A band-filling lower bound for the Hubbard model on the simple cubic lattice at n = 5/6

Spin-½ electrons move on an infinite three-dimensional lattice. The bond vectors, in the lattice basis, are (1,0,0), (0,1,0), (0,0,1). Each site has six bonds.

  H = −Σ_bonds t T_ij + Σ_sites U d_i,

with T_ij = Σ_σ (c†_iσ c_jσ + h.c.), n_i = n_i↑ + n_i↓ and d_i = n_i↑ n_i↓. Here t = 1 and U = 2. There are n = 5/6 electrons per site, and e is the ground-state energy per site. How well does Pauli's principle for the Hubbard operators bound e?

Bounds are rounded outwards (lower ones down, upper ones up). Gaps and percentages come from the printed numbers.

All sites are equivalent, so a ground state averaged over lattice symmetries and spin rotations has ⟨n_iσ⟩ = 5/12. Split c_σ into ξ_σ = c_σ(1 − n_−σ) and η_σ = c_σ n_−σ. Their mean anticommutators are 7/12 and 5/12, with no cross term. On a site Σ_σ η†η = 2d and ξ†η = 0, so for any μ and λ, H − μN is a quadratic form in (ξ, η). Each level ε of the hopping matrix gives it the block [[ε − μ, ε − λ], [ε − λ, ε − μ + 1]]. Since 0 ≤ A†A ≤ {A, A†} for any sum A of these operators, the matching block of occupations lies between 0 and diag(7/12, 5/12). Its least energy f is the sum of the negative eigenvalues of that diagonal matrix times the form's block. They solve E² − τE + D = 0, with τ the product's trace and D its determinant. With both spins,
  e ≥ (5/6)μ + 2 avg f(ε),
where avg is the mean over the levels.

The band is ε = −2 cos k₁ − 2 cos k₂ − 2 cos k₃. Let w sum the products of t over the walks of j steps from the origin to each site. By j:
    1: 1 on (−1,0,0), (0,−1,0), (0,0,−1), (0,0,1), (0,1,0), (1,0,0). Σw² = 6.
    2: 6 on (0,0,0); 2 on (−1,−1,0), (−1,0,−1), (−1,0,1), (−1,1,0), (0,−1,−1), (0,−1,1), (0,1,−1), (0,1,1), (1,−1,0), (1,0,−1), (1,0,1), (1,1,0); 1 on (−2,0,0), (0,−2,0), (0,0,−2), (0,0,2), (0,2,0), (2,0,0). Σw² = 90.
    3: 15 on 6 sites; 6 on 8 sites; 3 on 24 sites; 1 on 6 sites. Σw² = 1860.
    4: 90 on (0,0,0); 48 on 12 sites; 28 on 6 sites; 12 on 24 sites; 6 on 12 sites; 4 on 24 sites; 1 on 6 sites. Σw² = 44730.
    5: 310 on 6 sites; 180 on 8 sites; 110 on 24 sites; 45 on 6 sites; 30 on 24 sites; 20 on 24 sites; 10 on 24 sites; 5 on 24 sites; 1 on 6 sites. Σw² = 1172556.
    6: 1860 on (0,0,0); 1200 on 12 sites; 795 on 6 sites; 480 on 24 sites; 300 on 12 sites; 210 on 24 sites; 90 on 8 sites; 66 on 6 sites; 60 on 48 sites; 30 on 24 sites; 20 on 12 sites; 15 on 24 sites; 6 on 24 sites; 1 on 6 sites. Σw² = 32496156.
The moment M_j = avg ε^j is (−1)^j w at the start, and M_2j = Σw². So M_2 = 6, M_4 = 90, M_6 = 1860 and M_8 = 44730, and odd ones vanish.

A site's |t| add up to 6, so x = ε/6 lies in [−1, 1], and any polynomial p(x) ≤ f there gives a bound. It suffices that p ≤ 0, p ≤ τ and p² − τp + D ≥ 0, which exact root isolation confirms. The mean of x^j is M_j/6^j, shown rounded where it is long.
  μ = 0, λ = −0.5: τ = ε + 5/12, D = −35/576, p = −3.555x² + 2.506x − 0.466, and 0 + 2(−0.466 − 3.555 × 1/6) gives e ≥ −2.1170.
  μ = 0, λ = −0.5: τ = ε + 5/12, D = −35/576, p = 2.247x⁴ + 0.424x³ − 4.702x² + 2.368x − 0.348, and 0 + 2(−0.348 − 4.702 × 1/6 + 2.247 × 5/72) gives e ≥ −1.9513.
  μ = −0.1, λ = −0.5: τ = ε + 31/60, D = (7/144)ε − 49/1440, p = −5.515x⁶ − 1.864x⁵ + 8.673x⁴ + 2.172x³ − 6.41x² + 2.078x − 0.19, and −1/12 + 2(−0.19 − 6.41 × 1/6 + 8.673 × 5/72 − 5.515 × 0.039866) gives e ≥ −1.8352.
For the last, with each entry rounded from its exact value:
ε | τ | D | roots | f | p
−6 | −5.483 | −0.326 | −5.542, 0.059 | −5.542 | −5.828
−4.5 | −3.983 | −0.253 | −4.046, 0.062 | −4.046 | −4.065
−3 | −2.483 | −0.180 | −2.554, 0.070 | −2.554 | −2.589
−1.5 | −0.983 | −0.107 | −1.082, 0.099 | −1.082 | −1.110
0 | 0.517 | −0.034 | −0.059, 0.576 | −0.059 | −0.190
1.5 | 2.017 | 0.039 | 0.019, 1.997 | 0 | −0.006
3 | 3.517 | 0.112 | 0.032, 3.485 | 0 | −0.084
4.5 | 5.017 | 0.185 | 0.037, 4.980 | 0 | −0.001
6 | 6.517 | 0.258 | 0.040, 6.477 | 0 | −1.056

Upper bounds come from trial states. Uncorrelated sites, filled at random so as to minimize just the on-site terms, have energy 0. A Hartree–Fock state with no appreciable local spins and about equal densities on all sites gives e ≤ −1.6067. Separate rods holding 2/3 of the bonds, in matrix-product states of bond dimension 50, give e ≤ −1.2089. A gap is the distance from a lower bound to −1.6067, relative to the energy 1.6067 gained over the uncorrelated sites.

Higher degrees use longer walks:
highest degree allowed | μ | λ | lower bound | gap | seconds
2 | 0 | −0.5 | −2.1170 | 32% | 0.2
4 | 0 | −0.5 | −1.9513 | 21% | 0.2
6 | −0.1 | −0.5 | −1.8352 | 14% | 0.2
8 | −0.13 | −0.55 | −1.7893 | 11% | 0.3
12 | −0.28 | −0.75 | −1.7460 | 8.7% | 0.4
16 | −0.25 | −0.7 | −1.7258 | 7.4% | 0.6
24 | −0.23 | −0.67 | −1.7134 | 6.6% | 0.9

Bounding the two parts of H separately gives −1.9763 for the free band (at degree 24) and 0 for the on-site term, a gap of 23%. The table's last row closes 71% of that. With λ = μ, so that no multiple of ξ†η = 0 is added to H − μ Σ c†c, degree 24 gives −1.8571 in place of −1.7134.

Anderson's bound instead spreads one cell of H − μN over equivalent terms of an operator h on the sites 001 010 011 012 021 111, numbered from 1, and takes its lowest level over all particle numbers. Sites are named by position, so 100 is the site at (1,0,0). The best weights, at μ = 0.34, round to
  h = −3(T_13 + T_23 + T_34 + T_35 + T_36)/5 + 2 d_3 − 0.34 n_3.
With 0, 1, 2, … electrons the lowest levels are about 0.00, −1.52, −2.624, −2.624, −2.624, −2.624, −2.624, −2.624, −2.624, −2.624, −2.624, −1.09, 1.32. The proved minimum gives e ≥ −2.6245 + 0.34 × 5/6 ≥ −2.3412. Keeping more decimals of the minimum gives −2.3411.
Below, n varies, and new upper bounds are from mean-field states.
n | separate parts | degree 24 | cluster | upper bound
1/4 | −1.0147 | −0.9958 | −1.4755 | −0.9722
1/2 | −1.5856 | −1.5053 | −2.2178 | −1.4404
3/4 | −1.9156 | −1.7100 | −2.3552 | −1.6122
5/6 | −1.9763 | −1.7134 | −2.3411 | −1.6067
1 | −2.0252 | −1.6195 | −2.2295 | −1.5029
The cluster never beats the degree-24 bound here.

Result: −1.7134 ≤ e ≤ −1.6067, a gap of 6.6%. The lower bound comes from band filling at degree 24, by a separate certificate that is not shown.